Error bounds on the N2–C3 π bond order in isoxazole

Isoxazole, C₃H₃NO, is the planar ring O–N–CH–CH–CH, numbered 1 to 5 in that order. The ring atoms lie on a circle in the yz plane, with z pointing from its centre to O1 and numbers increasing from +z towards +y, and outside bonds are radial. It has O1–N2 = 1.38, N2–C3 = 1.31, C3–C4 = 1.43, C4–C5 = 1.37, C5–O1 = 1.33 and C–H = 1.09 Å. Ĥ is the Coulomb Hamiltonian of 6 π electrons (30 more are frozen) in 5 orbitals: π₁² π₂² π₃² of Hartree–Fock (RHF) in cc-pVDZ, and the 2 virtual π combinations closest to the STO-3G space. Its rounded integrals define a finite-basis problem, not the continuum one. Energies are in mEh, with totals counted from E(RHF) = −244.600 Eh. The Fock levels are π₁ −661 (57% on O1), π₂ −429 (40% on C3), π₃ −363 (37% on C4), π₄ 211 (32% on C5) and π₅ 331 (38% on C4). Percentages are uncertified weights of orbitals on atoms and, below, of vectors in excitations i → a of the RHF determinant (only the largest are listed).

ψ is the lowest of 50 ¹A′ states (in Cs), and A is the N2–C3 π bond order, ½(u†v + v†u) summed over spin, for their atomic p_x orbitals u and v. Operators are projected on these states. Atomic orbitals are the valence STO-3G functions, projected on the active orbitals and Löwdin-orthogonalized. Enclose ⟨A⟩ in ψ from the means E, a and standard deviations σ, Δ of Ĥ, A in trial states φ: the normalized Møller–Plesset wavefunctions through a given order. A sharp floor under the second level may be used. Bounds are rounded outwards. Widths are taken from the printed bounds; other table entries, intermediate steps and diagnostics use unrounded values.

As an exception, ratios quoted in the text come from the printed numbers. Bounds on sin θ are rounded up, and the worst-case cos θ down.

The one-electron matrix of A has the rounded eigenvalues −0.5, 0 (×3), 0.5. Filling the unrounded ones from either end with 3 pairs gives A₋ = −1 ≤ A ≤ A₊ = 1. Shell by shell, RHF gives 2×0.1046 (π₁) + 2×0.2665 (π₂) + 2×0.0454 (π₃) ≈ 0.833. The determinant's Δ² = 2×0.135² (π₃ → π₅) + 2×0.0962² (π₃ → π₄) + 2×0.0802² (π₁ → π₅) + 2×0.0709² (π₂ → π₄) + 2×0.0290² (π₁ → π₄) + 2×0.0235² (π₂ → π₅) ≈ 0.284², and its σ² = 209² is 16% π₂ π₃ → π₄ π₅, 16% π₂² → π₄² and 15% π₃² → π₄². The second ¹A′ level (29% π₂ → π₄), rounded down, is β = 260. A verified Cholesky factorization of Ĥ − β plus a rank-one term proves that only ψ lies below it (this step needs the whole matrix, and is not timed below).

Write ψ = φ cos θ + χ sin θ, with χ ⊥ φ. Any admixture of levels above β adds to the spread of φ's energy, so (Temple, Eckart) tan θ ≤ σ/(β − E), which for order 1 is 86.61/(260 + 42.7): at worst, sin θ = 0.2751 and cos θ = 0.9614. If B ⪰ 0 has mean b in φ, Cauchy–Schwarz gives ⟨B⟩ ≥ ⟨ψ|B|φ⟩²/b ≥ (b cos θ − Δ sin θ)²/b for a positive bracket (Weinhold). Here a = 0.814 and Δ = 0.3316. For B = A + 1 the bracket is 1.814×0.9614 − 0.3316×0.2751 = 1.653, so ⟨A⟩ ≥ −1 + 1.653²/1.814 ≈ 0.50. For B = 1 − A the bracket is 0.186×0.9614 − 0.3316×0.2751 = 0.088, so ⟨A⟩ ≤ 1 − 0.088²/0.186 ≈ 0.96.

The same steps for each trial state, with the milliseconds taken to find it, give:
φ | dimension | ms | E | σ | a | Δ | sin θ ≤ | lower | upper
RHF | 1 | <0.1 | 0.0 | 209 | 0.833 | 0.284 | 0.628 | −0.15 | A₊
order 1 | 28 | 0.2 | −42.7 | 86.6 | 0.814 | 0.332 | 0.276 | 0.50 | 0.96
order 2 | 50 | 0.3 | −50.4 | 42.4 | 0.798 | 0.375 | 0.136 | 0.66 | 0.89
order 3 | 50 | 0.4 | −52.3 | 21.8 | 0.790 | 0.399 | 0.0697 | 0.72 | 0.85
order 4 | 50 | 0.5 | −52.8 | 11.2 | 0.786 | 0.410 | 0.0358 | 0.754 | 0.815
order 6 | 50 | 0.6 | −52.9 | 2.77 | 0.783 | 0.419 | 0.00885 | 0.775 | 0.791
order 8 | 50 | 0.7 | −52.9 | 0.599 | 0.7821 | 0.421 | 0.00192 | 0.7804 | 0.7838

The RHF value, 0.83299999, is first excluded by order 4, and order 8 proves that correlation in this space lowers ⟨A⟩ by 0.0491 to 0.0526. The width at order 8 is 6.7% of 0.0511, the distance from RHF's 0.8330 to the uncertified true 0.7819.

Diagonalization (uncertified) gives E₀ = −52.93 and ⟨A⟩ = 0.78191, and locates the slack. For some of the trial states, the table compares the bound on sin θ that an exact E₀ would allow with the true value, and then shows what the error χ is made of and how much it changes ⟨A⟩:
φ | E − E₀ | Eckart's √((E − E₀)/(β − E₀)) | true sin θ | χ | unsigned cosine of χ and (A − a)φ | linear term, sin 2θ ⟨χ, Aφ⟩ | ⟨A⟩ − a
order 1 | 10 | 0.19 | 0.12 | 82% doubles | 0.21 | −0.017 | −0.032
order 2 | 2.5 | 0.090 | 0.063 | 71% doubles | 0.27 | −0.013 | −0.016
order 3 | 0.63 | 0.045 | 0.032 | 65% doubles | 0.28 | −0.0071 | −0.0080
order 4 | 0.16 | 0.023 | 0.016 | 61% doubles | 0.29 | −0.0037 | −0.0039
order 6 | 0.0087 | 0.0053 | 0.0036 | 56% doubles | 0.30 | −0.00089 | −0.00090

At order 2, the bound on sin θ is 2.2 times the truth: it allows for an error only 313 above E₀, while the root-mean-square excitation is 678. For order 2, (A − a)φ is 53% singles and χ mainly doubles, and taking the two as parallel overstates the linear term 3.7-fold.

With order 8's sin θ ≤ 0.00192, the same quantity at some other places is bounded too:
place | range | RHF | a | Δ | lower | upper
O1–N2 | [−1, 1] | 0.3424 | 0.3410 | 0.417 | 0.3394 | 0.3427
C3–C4 | [−1, 1] | 0.4875 | 0.4562 | 0.487 | 0.4542 | 0.4581
C4–C5 | [−1, 1] | 0.8157 | 0.7793 | 0.403 | 0.7777 | 0.7809
C5–O1 | [−1, 1] | 0.4716 | 0.4413 | 0.444 | 0.4395 | 0.4430

This proves the order O1–N2 < C5–O1 < C3–C4 < {C4–C5, N2–C3}.